The one-dimensional soft-Coulomb model of Li₂²⁺

Four electrons on a continuous line repel by w(r) = 1/√(r² + 1), in atomic units. Fixed nuclei of charges 3 and 3 at x = −3 and 3 attract each with v(x) = −3/√((x + 3)² + 1) − 3/√((x − 3)² + 1). E is the lowest singlet, and E′ the lowest triplet. Nuclear repulsion is not included.

Bounds, including those on v, orbital energies and Onsager's cost, are rounded outwards (lower ones down, upper ones up). Gaps and the percentage recovered come from the printed numbers.

Cutting the line at ±12 with Neumann conditions can only lower E, and v ≥ −0.531 outside. With one, two, three or four electrons out there, their repulsion dropped and the rest bounded as below, the energy is at least −7.405 − 0.531 = −7.936, −5.506 − 2 × 0.531 = −6.568, −2.842 − 3 × 0.531 = −4.435 or −4 × 0.531 = −2.124. So a lower bound for |x| < 12 holds on the whole line, up to −7.936.

At the nuclei, v(3) = −3/√37 − 3 = −3.493. Inside the cuts, orbitals 1 to 6 have energies of at least −2.842, −2.838, −1.979, −1.848, −1.491, −1.223. Dropping w gives E ≥ −2 × 2.842 − 2 × 2.838 = −11.360.

Onsager: w is positive definite, so the four electrons with countercharges 1.7 and 1.7 at −3 and 3 have energy ≥ 0, self-terms included. In place of their repulsion, v becomes −1.3/√((x + 3)² + 1) − 1.3/√((x − 3)² + 1), at a cost of ½(4 + 1.7² + 1.7²)w(0) + 2.89w(6) ≤ 5.366. The new levels inside the cuts give E ≥ −2 × 1.142 − 2 × 1.120 − 5.366 = −9.890, recovering 66% of w's effect (about 2.24).

A preliminary trial state gives E ≤ −9.11. Bazley's inequality w ≥ P[P(w + c)⁻¹P]⁻¹P − c holds for any projection P and shift c > 0. If P keeps the orbital products with energy under the cutoff −9.11 + 6c, all others stay at or above −9.11, and a finite matrix gives the bound. Projected singly, the pairs in the orbitals (1,1,2,2), even or odd under exchange, would trade means for harmonic means:
pair | number | ⟨w⟩ | 1/⟨1/(w + 0.02)⟩ − 0.02
(1,1) even | 1 | 0.481 | 0.284
(1,2) odd | 3 | 0.482 − 0.307 ≈ 0.175 | 0.170
(1,2) even | 1 | 0.482 + 0.307 ≈ 0.789 | 0.736
(2,2) even | 1 | 0.483 | 0.283
First order is about −11.360 + 0.481 + 3 × 0.175 + 0.789 + 0.483 ≈ −9.082. The cutoff −8.99 keeps 37 singlets and gives −9.143. The best trial state's main configurations in the first eight orbitals have these uncertified weights.
orbitals | energy | in that matrix's lowest state | in the best trial state
(1,1,2,2) | −2 × 2.842 − 2 × 2.838 = −11.360 | 0.9793 | 0.9730
(1,2,2,5) | −2.842 − 2 × 2.838 − 1.491 = −10.009 | 0.0065 | 0.0079
(1,1,2,6) | −2 × 2.842 − 2.838 − 1.223 = −9.745 | 0.0038 | 0.0053
(1,1,2,4) | −2 × 2.842 − 2.838 − 1.848 = −10.370 | 0.0040 | 0.0039
(1,2,3,4) | −2.842 − 2.838 − 1.979 − 1.848 = −9.507 | 0.0019 | 0.0026
(1,2,2,3) | −2.842 − 2 × 2.838 − 1.979 = −10.497 | 0.0013 | 0.0010
(1,1,4,4) | −2 × 2.842 − 2 × 1.848 = −9.380 | 0.0005 | 0.0008
all others | – | 0.0027 | 0.0055

Rayleigh–Ritz with walls at ±12 gives upper bounds, and gaps are relative to w's effect, 2.24.
c | cutoff | Neumann states | lower | upper | gap | time
0.02 | −8.99 | 37 | −9.143 | −9.112 | 1.4% | 70 ms
0.15 | −8.21 | 90 | −9.131 | −9.115 | 0.71% | 90 ms
0.3 | −7.31 | 254 | −9.1234 | −9.1169 | 0.29% | 0.17 s
0.5 | −6.11 | 775 | −9.1204 | −9.1176 | 0.13% | 0.65 s
At the fixed cutoff −7.31, c = 0.015 gives −9.1272, c = 0.15 gives −9.1249, c = 0.3 gives −9.1234 and c = 0.33 gives only the omitted states' −7.31 − 6 × 0.33 = −9.29. Altogether −9.1204 ≤ E ≤ −9.1176.

The same method encloses the other state.
state | bound without w (inside the cuts) | main orbitals and weight | lower | upper | minus E
lowest triplet | −10.501 | (1,1,2,3), 63% | −8.4269 | −8.4211 | [0.6907, 0.6993]

Moving the two nuclei gives:
distance | nuclear repulsion | that plus E | E′ − E
5 | 9w(5) = 1.7650 | [−7.6191, −7.6131] | [0.6819, 0.6934]
5.5 | 9w(5.5) = 1.6100 | [−7.6324, −7.6261] | [0.6864, 0.6983]
6 | 9w(6) = 1.47959 | [−7.6409, −7.6380] | [0.6907, 0.6993]
6.5 | 9w(6.5) = 1.3685 | [−7.6541, −7.6473] | [0.6928, 0.7057]
7.5 | 9w(7.5) = 1.1895 | [−7.6713, −7.6641] | [0.6925, 0.7118]
The total falls at each step outwards.